Ground-state bootstrap of an anharmonic well in a magnetic field

A spinless particle of unit mass and charge moves in ℝ², with ħ = 1, in a uniform field B = 2 across the plane. H = ½(p − A)² + V, with A = ½B(−y, x) and
  V = (x² + y²) − 0.25(x² + y²)² + x²y² + 0.5(x² + y²)³ − 0.5(x³ − 3xy²).
Bound the ground energy E₀ on both sides.

Bounds, including those on V and trial energies, are rounded outwards (lower ones down, upper ones up). Widths and growth factors come from the printed numbers, and keep two significant digits.

Expanded,
  H = 0.5p_x² + 0.5p_y² − xp_y + yp_x + 0.5x⁶ + 1.5x⁴y² + 1.5x²y⁴ + 0.5y⁶ − 0.25x⁴ + 0.5x²y² − 0.25y⁴ − 0.5x³ + 1.5xy² + 1.5x² + 1.5y².
Means are averaged over the symmetry y → −y with complex conjugation. The equations of motion are
  i[H, x] = p_x + y
  i[H, y] = p_y − x
  i[H, p_x] = p_y − 3x⁵ − 6x³y² − 3xy⁴ + x³ − xy² + 1.5x² − 1.5y² − 3x
  i[H, p_y] = −p_x − 3x⁴y − 6x²y³ − 3y⁵ − x²y + y³ − 3xy − 3y
and stationarity gives
  O = y: ⟨p_y⟩ − ⟨x⟩ = 0
  O = p_x: ⟨p_y⟩ − 3⟨x⁵⟩ − 6⟨x³y²⟩ − 3⟨xy⁴⟩ + ⟨x³⟩ − ⟨xy²⟩ + 1.5⟨x²⟩ − 1.5⟨y²⟩ − 3⟨x⟩ = 0
  O = xy: ⟨xp_y⟩ + ⟨yp_x⟩ − ⟨x²⟩ + ⟨y²⟩ = 0
  O = xp_x: ⟨p_x²⟩ + ⟨xp_y⟩ + ⟨yp_x⟩ − 3⟨x⁶⟩ − 6⟨x⁴y²⟩ − 3⟨x²y⁴⟩ + ⟨x⁴⟩ − ⟨x²y²⟩ + 1.5⟨x³⟩ − 1.5⟨xy²⟩ − 3⟨x²⟩ = 0
  O = yp_y: ⟨p_y²⟩ − ⟨xp_y⟩ − ⟨yp_x⟩ − 3⟨x⁴y²⟩ − 6⟨x²y⁴⟩ − 3⟨y⁶⟩ − ⟨x²y²⟩ + ⟨y⁴⟩ − 3⟨xy²⟩ − 3⟨y²⟩ = 0
No operator lowers the ground energy, so ⟨O†[H, O]⟩ ≥ 0:
  O = x − iy: −⟨xp_y⟩ + ⟨yp_x⟩ + ⟨x²⟩ + ⟨y²⟩ + 1 ≥ 0
  O = p_x + ip_y: −⟨p_x²⟩ − ⟨p_y²⟩ + 3⟨x⁵p_y⟩ − 3⟨x⁴yp_x⟩ + 6⟨x³y²p_y⟩ − 6⟨x²y³p_x⟩ + 3⟨xy⁴p_y⟩ − 3⟨y⁵p_x⟩ − ⟨x³p_y⟩ − ⟨x²yp_x⟩ + ⟨xy²p_y⟩ + ⟨y³p_x⟩ − 1.5⟨x²p_y⟩ − 3⟨xyp_x⟩ + 1.5⟨y²p_y⟩ + 3⟨xp_y⟩ − 3⟨yp_x⟩ + 9⟨x⁴⟩ + 18⟨x²y²⟩ + 9⟨y⁴⟩ − ⟨x²⟩ − ⟨y²⟩ + 3 ≥ 0
  O = p_x − ip_y: ⟨p_x²⟩ + ⟨p_y²⟩ − 3⟨x⁵p_y⟩ + 3⟨x⁴yp_x⟩ − 6⟨x³y²p_y⟩ + 6⟨x²y³p_x⟩ − 3⟨xy⁴p_y⟩ + 3⟨y⁵p_x⟩ + ⟨x³p_y⟩ + ⟨x²yp_x⟩ − ⟨xy²p_y⟩ − ⟨y³p_x⟩ + 1.5⟨x²p_y⟩ + 3⟨xyp_x⟩ − 1.5⟨y²p_y⟩ − 3⟨xp_y⟩ + 3⟨yp_x⟩ + 9⟨x⁴⟩ + 18⟨x²y²⟩ + 9⟨y⁴⟩ − ⟨x²⟩ − ⟨y²⟩ + 3 ≥ 0
  O = p_x − ix: −⟨p_x²⟩ + ⟨xp_y⟩ − ⟨yp_x⟩ − 3⟨x⁶⟩ − 6⟨x⁴y²⟩ − 3⟨x²y⁴⟩ + 8.5⟨x⁴⟩ + 8⟨x²y²⟩ + 1.5⟨y⁴⟩ + 1.5⟨x³⟩ − 1.5⟨xy²⟩ − 4.5⟨x²⟩ + 0.5⟨y²⟩ − 1.5⟨x⟩ + 2 ≥ 0
  O = p_y − iy: −⟨p_y²⟩ + ⟨xp_y⟩ − ⟨yp_x⟩ − 3⟨x⁴y²⟩ − 6⟨x²y⁴⟩ − 3⟨y⁶⟩ + 1.5⟨x⁴⟩ + 8⟨x²y²⟩ + 8.5⟨y⁴⟩ − 3⟨xy²⟩ + 0.5⟨x²⟩ − 4.5⟨y²⟩ + 1.5⟨x⟩ + 2 ≥ 0
Products of x and p are Weyl-ordered.

The lowest Landau level and V ≥ −0.001, which a sum of squares proves, give E₀ ≥ 0.999.

By themselves, squares O†O with O above weight 3 add nothing, since their leading terms can't cancel. They count in the rows that impose both ⟨O†O⟩ ≥ 0 and ⟨O†[H, O]⟩ ≥ 0. The weights are 1 for x and y and 3 for each momentum. The table has the least and greatest ⟨H⟩ that the constraints allow, for all O up to a weight, from exactly checked semidefinite duals. The width between them is relative to E₀ − min V ≈ 1.97.

constraints | free moments | lower | upper | width | seconds
squares only | 27 | 1.901 | none | — | 0.01
both, weight 3 | 27 | 1.901 | 2.38 | 0.24 | 0.04
both, weight 4 | 48 | 1.951 | 1.997 | 0.023 | 0.2
both, weight 5 | 76 | 1.96567 | 1.9679 | 0.0011 | 1
both, weight 6 | 106 | 1.966145 | 1.966198 | 2.7×10⁻⁵ | 3
both, weight 7 | 148 | 1.96616150 | 1.96616158 | 4.1×10⁻⁸ | 13

A trial state with 46 oscillator states a mode gives E₀ ≤ 1.96616152. With constraints left out at weight 5, each bound's distance from the opposite end of the best interval, [1.96616150, 1.96616152], grows by the factor in brackets:

restriction | lower | upper
momenta appear in no product | 1.955 (×23) | 2.30 (×190)
no O above weight 3 mixes variables | 1.952 (×29) | 2.055 (×51)
⟨O†[H, O]⟩ ≥ 0 only to weight 4, stationarity kept | 1.96564 (×1.1) | 1.978 (×6.8)
⟨O†O⟩ only to weight 4 | 1.953 (×27) | 1.992 (×15)

With ⟨H⟩ at most the trial state's energy, the constraints bound other means, beside uncertified values.

mean of | certified at weight 5 | an optimum with squares only
L = xp_y − yp_x | [0.00269, 0.00350] | 0.010
x² + y² | [0.4390, 0.4406] | 0.46
x | [0.0019, 0.0034] | 0.0062
x² − y² | [−0.0004, 0.0012] | 0.00085
(x² + y²)² | [0.3592, 0.3607] | 0.42

The trial states (x + iy)ᵐ exp(−(x² + y²)/4v) have energies
  m = 0: 0.25/v + 3v − v² + 24v³ ≤ 1.999 at v = 0.21
  m = 1: 0.5/v − 1 + 6v − 3v² + 96v³ ≤ 3.321 at v = 0.18
At B = 0, weight 5 and a trial state put the ground energy in [1.73893, 1.73979], so the diamagnetic shift is in [0.226371, 0.227232]. In other fields, at weight 5:

B | E₀ | ⟨xp_y − yp_x⟩
1 | [1.7972, 1.7999] | [0.0010, 0.0024]
3 | [2.2272, 2.2289] | [0.0038, 0.0054]
4 | [2.5604, 2.5617] | [0.0051, 0.0066]